Driven two-photon Jaynes–Cummings model: which of two sectors lies lower

A doublet (σz = ±1, σ₊ = σ₋† = |↑⟩⟨↓|) couples to an untruncated oscillator a. In units of a's quantum,
H = a†a + 2.5σz + 0.2(a²σ₊ + a†²σ₋) + 0.25(σ₊ + σ₋).
E₁ is the lowest energy among the states that H connects to |0,↓⟩ (no quanta), and E₂ the same for |1,↓⟩. Enclose E₂ − E₁.

Bounds are rounded outwards (lower ones down, upper ones up), and pivots are rounded down. Gaps come from the printed numbers.

First sector. a²σ₊ annihilates |0,↓⟩, and σ₊ and a†²σ₋ alternately generate |0,↓⟩, |0,↑⟩, |2,↓⟩, |2,↑⟩, |4,↓⟩, …. In this chain d(n) = ⟨n|H|n⟩ and β(n) = ⟨n−1|H|n⟩², counting sites from 0.
|2j,↓⟩: d(2j) = 2j − 2.5, β(2j) = 0.04(2j)(2j−1).
|2j,↑⟩: d(2j+1) = 2j + 2.5, β(2j+1) = 0.0625.
Thus d = −2.5, 2.5, −0.5, 4.5, 1.5, 6.5, 3.5, 8.5, … and β = 0, 0.0625, 0.08, 0.0625, 0.48, 0.0625, 1.2, 0.0625, ….

Second sector. a²σ₊ annihilates |1,↓⟩, and σ₊ and a†²σ₋ alternately generate |1,↓⟩, |1,↑⟩, |3,↓⟩, |3,↑⟩, |5,↓⟩, ….
|2j+1,↓⟩: d(2j) = (2j+1) − 2.5 = 2j − 1.5, β(2j) = 0.04(2j+1)(2j).
|2j+1,↑⟩: d(2j+1) = (2j+1) + 2.5 = 2j + 3.5, β(2j+1) = 0.0625.
Thus d = −1.5, 3.5, 0.5, 5.5, 2.5, 7.5, 4.5, 9.5, … and β = 0, 0.0625, 0.24, 0.0625, 0.8, 0.0625, 1.68, 0.0625, ….

In the first sector, ψ = (20, −1) has Σψ² = 401 and Σdψ² = −1000 + 2.5 = −997.5, and the links subtract 2(20√0.0625) ≥ 10, so ⟨H⟩ ≤ (−997.5 − 10)/401 ≤ −2.512. For any weight q > 0, a link can lower the energy by at most qψ(n)² + (β/q)ψ(n−1)², by a completed square. So H ≥ diag R, with R(n) = d(n) − q(n) − β(n+1)/q(n+1) and q(0) = 0. In the second sector, q(2j) = 0.64(2j+1) and q(2j+1) = 6.25 give, for n ≥ 1,
R(2j) = 2j − 1.5 − 0.64(2j+1) − 0.01 = 0.72j − 2.15,
R(2j+1) = 2j + 3.5 − 6.25 − 0.0625(2j+2) = 1.875j − 2.875.
Beyond site 3, R(n) ≥ R(4) = −0.71 ≥ x = −1.514, so there the pivots of H − x, eliminated inwards by p(n) = d(n) − x − β(n+1)/p(n+1), are at least q(n). From q(4) = 3.2, rounding down:
p(3): 7.014 − 0.8/3.2 → 6.764
p(2): 2.014 − 0.0625/6.764 → 2.004
p(1): 5.014 − 0.24/2.004 → 4.894
p(0): 0.014 − 0.0625/4.894 → 0.001
All are positive, so E₂ ≥ −1.514 > −2.512 ≥ E₁.

Conversely, for E₂, ψ = (20, −1) has Σψ² = 401 and Σdψ² = −600 + 3.5 = −596.5, and the links subtract 2(20√0.0625) ≥ 10, so ⟨H⟩ ≤ (−596.5 − 10)/401 ≤ −1.512. For E₁, q(2j) = 0.8(2j) and q(2j+1) = 2.5 give
R(2j) = 2j − 2.5 − 0.8(2j) − 0.025 = 0.4j − 2.525,
R(2j+1) = 2j + 2.5 − 2.5 − 0.05(2j+1) = 1.9j − 0.05.
Beyond site 3, R(n) ≥ R(4) = −1.725 ≥ x = −2.514, and from q(4) = 3.2:
p(3): 7.014 − 0.48/3.2 → 6.864
p(2): 2.014 − 0.0625/6.864 → 2.004
p(1): 5.014 − 0.08/2.004 → 4.974
p(0): 0.014 − 0.0625/4.974 → 0.001
Hence 0.998 ≤ E₂ − E₁ ≤ −1.512 + 2.514 = 1.002.

With more digits, and the two gaps' sum relative to the splitting of about 1.00:
last site kept | E₁ | E₂ | both gaps/splitting | decided | time
1 | [−2.51260, −2.51246] | [−1.51279, −1.51246] | 4.7e-4 | yes | 30 ms
2 | [−2.5125696, −2.5125683] | [−1.5127736, −1.5127719] | 3.0e-6 | yes | 6 ms
3 | [−2.5125687817, −2.5125687718] | [−1.512773390, −1.512773337] | 6.3e-8 | yes | 6 ms
So 0.999795381 ≤ E₂ − E₁ ≤ 0.999795445 from the last row, against 1 without the coupling. The last row's upper states have ⟨a†a⟩ ≈ 1.01e-4 and ⟨σz⟩ ≈ −0.995, against ⟨a†a⟩ ≈ 1.00 and ⟨σz⟩ ≈ −0.995 (uncertified).

With the couplings scaled by λ:
λ | E₂ − E₁
0.25 | [0.9999, 1.0000]
0.5 | [0.9999, 1.0000]
0.75 | [0.9999, 1.0000]
1 | [0.9997, 0.9998]
1.25 | [0.9994, 0.9995]
1.5 | [0.9989, 0.9990]
2 | [0.9964, 0.9965]